Moment hierarchy for the transverse-field Ising model on a modulated square lattice, J = (−1, 1, 0.5, −1), h = 1

Spins 1/2 with Pauli matrices X, Y, Z sit on an infinite square lattice with a periodic pattern of couplings. Its 2D cell has four sites (A1 to A4), and A3(1,0) is A3 shifted by (1,0) cells. Each cell's eight bonds form four symmetry classes:
class 1, J₁ = −1: A1–A3(1,0), A2–A4 (making dimers)
class 2, J₂ = 1: A1–A2(0,−1), A3–A4(0,−1) (making dimers)
class 3, J₃ = 0.5: A1–A3, A2–A4(1,0) (making dimers)
class 4, J₄ = −1: A1–A2, A3–A4 (making dimers)
H = Σ J ZᵢZⱼ − h Σ Xᵢ counts each bond once, with h = 1. Bound the ground-state energy per site, e.

Bounds and proved ranges are rounded outwards (lower ends down, upper ends up). Gaps and percentages come from the printed numbers.

Let z₁, z₂, z₃, z₄ be the means of ⟨ZZ⟩ over each class and x that of ⟨X⟩ over the sites. Then e = −0.5 z₁ + 0.5 z₂ + 0.25 z₃ − 0.5 z₄ − x. A site's X term anticommutes with its half of its bonds, of norm 1.75. Their squares add, so e ≥ −√(1² + 1.75²) ≥ −2.0156.

Any state bounds e from above. These repeat a unit along the given cell vectors, perhaps with commuting or disjoint gates on top, so that interval arithmetic can evaluate them on the infinite lattice.
optimized unit | repeated by | e ≤
eight unentangled spins | (1,0) (0,2) | −1.45 + 10⁻⁶
eight spins with 16 commuting gates exp(−iθSᶻSᶻ), one a bond, in local axes | (1,0) (0,2) | −1.4569
one 16-site cluster | (2,0) (0,2) | −1.4555
one 16-site cluster joined by four 4-site gates | (1,0) (0,4) | −1.4579

The matrix ⟨P†Q⟩ over any list of operators is positive semidefinite in every state. A ground state averaged over symmetries keeps its energy, so entries can be equated under translations and 4 point operations, and many vanish or coincide by spin symmetries and time reversal. Optimizing over the remaining entries, or moments, is a semidefinite program, whose dual certificate is verified in interval arithmetic. The list is centred on A1, with 1 included, and reach is the sum of an operator's sites' distances from the centre, in bonds. For example, with A1, A3(1,0), A2(0,−1), A3 as sites 0 to 3, the matrix's real part includes
P \ Q | Z₀ | Z₁ | Z₂ | Z₃ | iY₀
Z₀ | 1 | z₁ | z₂ | z₃ | x
Z₁ | z₁ | 1 | ⟨Z₁Z₂⟩ | ⟨Z₁Z₃⟩ | 0
Z₂ | z₂ | ⟨Z₁Z₂⟩ | 1 | ⟨Z₁Z₂⟩ | 0
Z₃ | z₃ | ⟨Z₁Z₃⟩ | ⟨Z₁Z₂⟩ | 1 | 0
iY₀ | x | 0 | 0 | 0 | 1

rung | operators added (how many) | moments | e ≥ | relative gap to −1.4579 | uncertified z₁, z₂, z₃, z₄, x | seconds
1 | X, Y, Z to reach 1 (15); H's own bond strings to reach 1 (4) | 37 | −1.5718 | 7.8% | 0.68, −0.68, −0.10, 0.68, 0.53 | <0.1
2 | X, Y, Z to reach 2 (39) | 111 | −1.5403 | 5.7% | 0.70, −0.70, −0.04, 0.70, 0.48 | <0.1
3 | other Pauli strings on bonds to reach 1 (32) | 261 | −1.5162 | 4.0% | 0.70, −0.70, −0.03, 0.70, 0.46 | <0.1
4 | products of spins two steps apart to reach 2 (126) | 1314 | −1.4643 | 0.44% | 0.79, −0.79, 0.72, 0.79, 0.47 | 0.7
5 | three-spin products to reach 2 (162) | 1375 | −1.4618 | 0.27% | 0.79, −0.80, 0.75, 0.80, 0.46 | 1
6 | H's own bond strings to reach 5 (36) | 3243 | −1.4611 | 0.22% | 0.80, −0.80, 0.76, 0.80, 0.45 | 9
Three-spin products live on connected triples.

Starting from rung 5's −1.4618, each group of operators is either dropped or extended by one shell:
operators | e ≥ if dropped | next reach (how many) | moments | e ≥ if extended
X, Y, Z | −1.4619 | not run | – | –
H's own bond strings | −1.4618 | 3 (16) | 1897 | −1.4612
other Pauli strings on bonds | −1.4621 | not run | – | –
products of spins two steps apart | −1.4639 | not run | – | –
three-spin products | −1.4643 | not run | – | –
Dropping three-spin products costs most, 0.0025 or 64% of that rung's gap. Adding other Pauli strings on bonds gained 0.0241 at first, but only 0.0003 of that is lost by dropping them now.

Rung 6 raises the −2.0156 found by hand to −1.4611, with a separate certificate that isn't printed. So −1.4611 ≤ e ≤ −1.4579, which is 0.0079 to 0.0111 below the unentangled state's −1.45. Diagonalizing 16 sites with periods (2,0) (0,2) gives an uncertified −1.4588. Minimizing and maximizing a mean under rung 5 and e ≤ −1.4579 bounds it too.
symmetry-averaged mean | rung 6, uncertified | best trial state | proved range
z₁ | 0.797 | 0.814 | 0.695 to 0.855
z₂ | −0.798 | −0.814 | −0.854 to −0.704
z₃ | 0.761 | 0.793 | not run
z₄ | 0.798 | 0.815 | not run
x | 0.454 | 0.435 | 0.388 to 0.534
ZZ on A1–A4 (2 steps) | 0.774 | not run | 0.605 to 0.844
ZZ on A1–A4(0,−1) (2 steps) | −0.774 | not run | −0.844 to −0.605
ZZ on A1–A2(1,0) (3 steps) | 0.768 | not run | 0.499 to 0.847
ZZ on A1–A2(−1,0) (3 steps) | 0.767 | not run | not run
ZZ on A1–A1(1,1) (4 steps) | −0.773 | not run | not run

At other values of h, rung 5 and a state with commuting gates, its repeating unit and angles chosen afresh for each row, give these bounds, beside some of the rung's uncertified means:
h | e ≥ | e ≤ | relative gap | x | ZZ on A1–A4
0.25 | −1.2626 | −1.2625 | 0.0079% | 0.10 | 0.99
0.5 | −1.3006 | −1.3004 | 0.015% | 0.20 | 0.96
0.75 | −1.3656 | −1.3646 | 0.073% | 0.32 | 0.89
1.25 | −1.6070 | −1.5801 | 1.7% | 0.69 | 0.29
1.5 | −1.7905 | −1.7396 | 2.9% | 0.78 | 0.19
2 | −2.2088 | −2.1830 | 1.2% | 0.88 | 0.09